The equation of state of the Falicov–Kimball model on the dimerized chain

Spin-½ electrons move on an infinite one-dimensional lattice with sites A and B in each cell. Each cell's bonds, with the far end's cell offset in brackets, are of two types:
  α (strong): A–B, with t↑ = 1
  β (weak): B–A(1), with t↑ = 0.5
Each site has two bonds.

  H = −Σ_bonds t↑ T↑_ij + Σ_sites U d_i,

with T↑_ij = c†_i↑ c_j↑ + h.c., n_i = n_i↑ + n_i↓ and d_i = n_i↑ n_i↓. Here U = 16. Let e(n) be the ground-state energy per site at n electrons per site. What do bounds on it prove about the chemical potential, the charge gap at n = 1/2 and phase separation?

Bounds are rounded outwards (lower ones down, upper ones up), and the lines' intercepts down; a tiny safety margin can shift even round values. Percentages come from the printed numbers.

Lower bounds come from Anderson's argument. In a symmetry-averaged state equivalent terms have equal means, so one cell of H − μ Σ n_i has the same mean as any cluster operator h with the same total coefficient for each type of term. That mean is at least the lowest level of h over all particle numbers. All sites are equivalent. The coefficients are optimized on the sites A0 B0 A1 B1, and then on A0 B0 A1 B1 A2 B2 A3, there with T_ij and S_i·S_j allowed on further pairs (T_ij = Σ_σ (c†_iσ c_jσ + h.c.) and S_i the spin at i), in 6 s a point. Sites are named by position, so B1 is site B of cell 1. Upper bounds are from matrix-product states of bond dimension up to 56. The gap between the two is given relative to the energy that the upper bound gains over uncorrelated sites, filled at random so as to minimize just the on-site terms.

At n = 1/2, with sites numbered from 1 as listed, the coefficients on four sites, at μ = 0, round to
  h = −(T↑_12 + T↑_34)/2 − 0.5 T↑_23 + 16(d_1 + d_4)/2 + 16(d_2 + d_3)/2.
With 0, 1, 2, … electrons the lowest levels are about 0.00, −0.81, −1.118, −0.81, −0.09, 7.19, 14.88, 23.19, 32.00. The proved minimum gives e ≥ −1.1181/2 ≥ −0.5591.

The table's other lower bounds, including all those on 7 sites, come from separate certificates that are not shown. Unless stated otherwise, what follows uses the better lower bound in each row. Each certificate holds at every density, as a line of slope μ below e(n).
n | lower bound, 4 sites | lower bound, 7 sites | upper bound | uncorrelated sites | gap | the better bound's line
1/6 | −0.2501 | −0.2458 | −0.2400 | 0 | 2.4% | −0.0285 − 1.304n
1/4 | −0.3751 | −0.3498 | −0.3421 | 0 | 2.3% | −0.0536 − 1.185n
1/2 | −0.5591 | −0.5340 | −0.5317 | 0 | 0.43% | −0.5335 − 0.001n
3/4 | −0.3751 | −0.3498 | −0.3421 | 0 | 2.3% | −1.2386 + 1.185n
1 | −0.0389 | −0.0389 | −0.0388 | 0 | 0.26% | −8.0389 + 8n
7/6 | 2.4018 | 2.4192 | 2.4622 | 2.6667 | 21% | −14.8032 + 14.762n
5/4 | 3.6249 | 3.6502 | 3.7220 | 4.0000 | 26% | −14.8686 + 14.815n
Exactly, e(0) = 0 and e(2) = 16.

Since e is convex, its slopes on either side of n lie between those of any chords to a lower and a higher density. The best chords give:
  n = 1/6: μ ≥ (−0.2458 − 0)/(1/6) ≥ −1.48 and μ ≤ (−0.3421 + 0.2458)/(1/12) ≤ −1.15
  n = 1/4: μ ≥ (−0.3498 + 0.2400)/(1/12) ≥ −1.32 and μ ≤ (−0.5317 + 0.3498)/0.25 ≤ −0.72
  n = 1/2: μ ≥ (−0.5340 + 0.3421)/0.25 ≥ −0.77 and μ ≤ (−0.3421 + 0.5340)/0.25 ≤ 0.77
  n = 3/4: μ ≥ (−0.3498 + 0.5317)/0.25 ≥ 0.72 and μ ≤ (−0.0388 + 0.3498)/0.25 ≤ 1.25
  n = 1: μ ≥ (−0.0389 + 0.3421)/0.25 ≥ 1.21 and μ ≤ (2.4622 + 0.0389)/(1/6) ≤ 15.01
  n = 7/6: μ ≥ (2.4192 + 0.0388)/(1/6) ≥ 14.74 and μ ≤ (3.7220 − 2.4192)/(1/12) ≤ 15.64
  n = 5/4: μ ≥ (3.6502 + 0.0388)/0.25 ≥ 14.75 and μ ≤ (16 − 3.6502)/0.75 ≤ 16.47
The charge gap at n = 1/2, the jump of the slope, is at most 0.77 + 0.77 = 1.54. Chords cannot show that it is positive.

If two densities coexist, e is linear between them. That rules out these pairs, and any that enclose them:
  0 and 1/4: mixed with weights 1/3 and 2/3, they have energy at least −0.2332, but e(1/6) ≤ −0.2400;
  1/6 and 1/2: mixed with weights 3/4 and 1/4, they have energy at least −0.3179, but e(1/4) ≤ −0.3421;
  1/4 and 3/4: mixed with weights 1/2 and 1/2, they have energy at least −0.3498, but e(1/2) ≤ −0.5317;
  1/2 and 1: mixed with weights 1/2 and 1/2, they have energy at least −0.2865, but e(3/4) ≤ −0.3421;
  3/4 and 7/6: mixed with weights 2/5 and 3/5, they have energy at least 1.3116, but e(1) ≤ −0.0388;
  7/6 and 2: mixed with weights 9/10 and 1/10, they have energy at least 3.7772, but e(5/4) ≤ 3.7220.

At a given μ the density minimizes e − μn. A line a + sn and a trial value Φ of e − μn then require a + (s − μ)n ≤ Φ.
  At μ = 2 the state with n = 1 reaches −2.0388, so n ≥ (−2.0388 + 1.2386)/(1.185 − 2) ≥ 0.98 and n ≤ (−2.0388 + 8.0389)/(8 − 2) ≤ 1.01.
  At μ = 5 the state with n = 1 reaches −5.0388, so n ≥ (−5.0388 + 1.2386)/(1.185 − 5) ≥ 0.99 and n ≤ (−5.0388 + 8.0389)/(8 − 5) ≤ 1.01.
  At μ = 8.5 the state with n = 1 reaches −8.5388, so n ≥ (−8.5388 + 8.0389)/(8 − 8.5) ≥ 0.99 and n ≤ (−8.5388 + 14.8032)/(14.762 − 8.5) ≤ 1.01.
  At μ = 11.5 the state with n = 1 reaches −11.5388, so n ≥ (−11.5388 + 8.0389)/(8 − 11.5) ≥ 0.99 and n ≤ (−11.5388 + 14.8032)/(14.762 − 11.5) ≤ 1.01.